Two bosons in a tilted lattice of five wells, in one dimension

Two bosons (ħ = m = 1) move in the continuum between hard walls at x = ±5, in the potential v(x) = −0.5 cos(πx) + 0.05x. They have the Rydberg-dressed repulsion w(r) = 2/[1 + r⁶]. E is the lowest level, and E′ the second level.

Bounds, including those on one-particle levels, are rounded outwards (lower ones down, upper ones up). Gaps come from the printed numbers.

The lowest one-particle levels are:
orbital | free wavenumber | energy to first order in v | certified at least
1 | (1/10)π | 0.049 + 0 | −0.026
2 | (1/5)π | 0.197 + 0 | 0.175
3 | (3/10)π | 0.444 + 0 | 0.411
4 | (2/5)π | 0.790 + 0 | 0.704
Dropping w gives E ≥ −2 × 0.026 = −0.052.

A preliminary trial state gives E ≤ 0.18. Bazley's inequality w ≥ P[P(w + c)⁻¹P]⁻¹P − c holds for any projection P and shift c > 0. If P keeps the orbital products with energy under the cutoff 0.18 + c, all others stay at or above 0.18, and a finite matrix gives the bound. For the orbitals (1,1) alone, ⟨w⟩ ≈ 0.773 would become 1/1.844 − 0.3 ≈ 0.242 at c = 0.3. The cutoff 0.48 keeps (1,1), (1,2), (1,3) and (2,2), where 1/(w + 0.3) ≈ [[1.844, −0.380, 0.298, −0.538], [−0.380, 2.044, −0.622, 0.291], [0.298, −0.622, 2.194, −0.308], [−0.538, 0.291, −0.308, 2.230]]. From unrounded entries and orbital energies, H becomes [[0.253, 0.082, −0.041, 0.129], [0.082, 0.402, 0.141, −0.033], [−0.041, 0.141, 0.593, 0.042], [0.129, −0.033, 0.042, 0.541]], which gives 0.145. The best trial state's main configurations in the first eight orbitals have these uncertified weights.
orbitals | energy | in that matrix's lowest state | in the best trial state
(1,1) | −2 × 0.026 = −0.052 | 0.6528 | 0.4708
(1,2) | −0.026 + 0.175 = 0.149 | 0.1842 | 0.2330
(2,2) | 2 × 0.175 = 0.350 | 0.1060 | 0.1583
(1,3) | −0.026 + 0.411 = 0.385 | 0.0570 | 0.1108
(3,3) | 2 × 0.411 = 0.822 | left out | 0.0072
(2,3) | 0.175 + 0.411 = 0.586 | left out | 0.0070
(1,4) | −0.026 + 0.704 = 0.678 | left out | 0.0061
all others | – | under 0.0005 | 0.0068

Rayleigh–Ritz gives upper bounds, and gaps are relative to w's effect, 0.228.
c | cutoff | states | lower | upper | gap | time
0.3 | 0.48 | 4 | 0.145 | 0.197 | 23% | 20 ms
1 | 1.18 | 10 | 0.1720 | 0.1814 | 4.1% | 20 ms
3 | 3.18 | 25 | 0.1756 | 0.1768 | 0.53% | 20 ms
10 | 10.18 | 80 | 0.17607 | 0.17626 | 0.083% | 30 ms
30 | 30.18 | 236 | 0.1761320 | 0.1761353 | 0.0014% | 60 ms
So 0.1761320 ≤ E ≤ 0.1761353. The trial state has ⟨w⟩ ≈ 0.0436 and largest natural occupations 1.443, 0.507, 0.048, 0.002.

The same method encloses the other states.
state | bound without w | main orbitals and weight | lower | upper | minus E
second level | 0.149 | (1,2), 32% | 0.4232999 | 0.4233051 | [0.2471646, 0.2471731]
third level | 0.350 | (2,2), 46% | 0.6263147 | 0.6263207 | [0.4501794, 0.4501887]

Other repulsions give:
w | E | E′ − E
0.2/[1 + r⁶] | [0.01703, 0.01704] | [0.19319, 0.19321]
0.5/[1 + r⁶] | [0.08399, 0.08400] | [0.19615, 0.19617]
1/[1 + r⁶] | [0.13794, 0.13795] | [0.21902, 0.21904]
3/[1 + r⁶] | [0.19186, 0.19188] | [0.25908, 0.25912]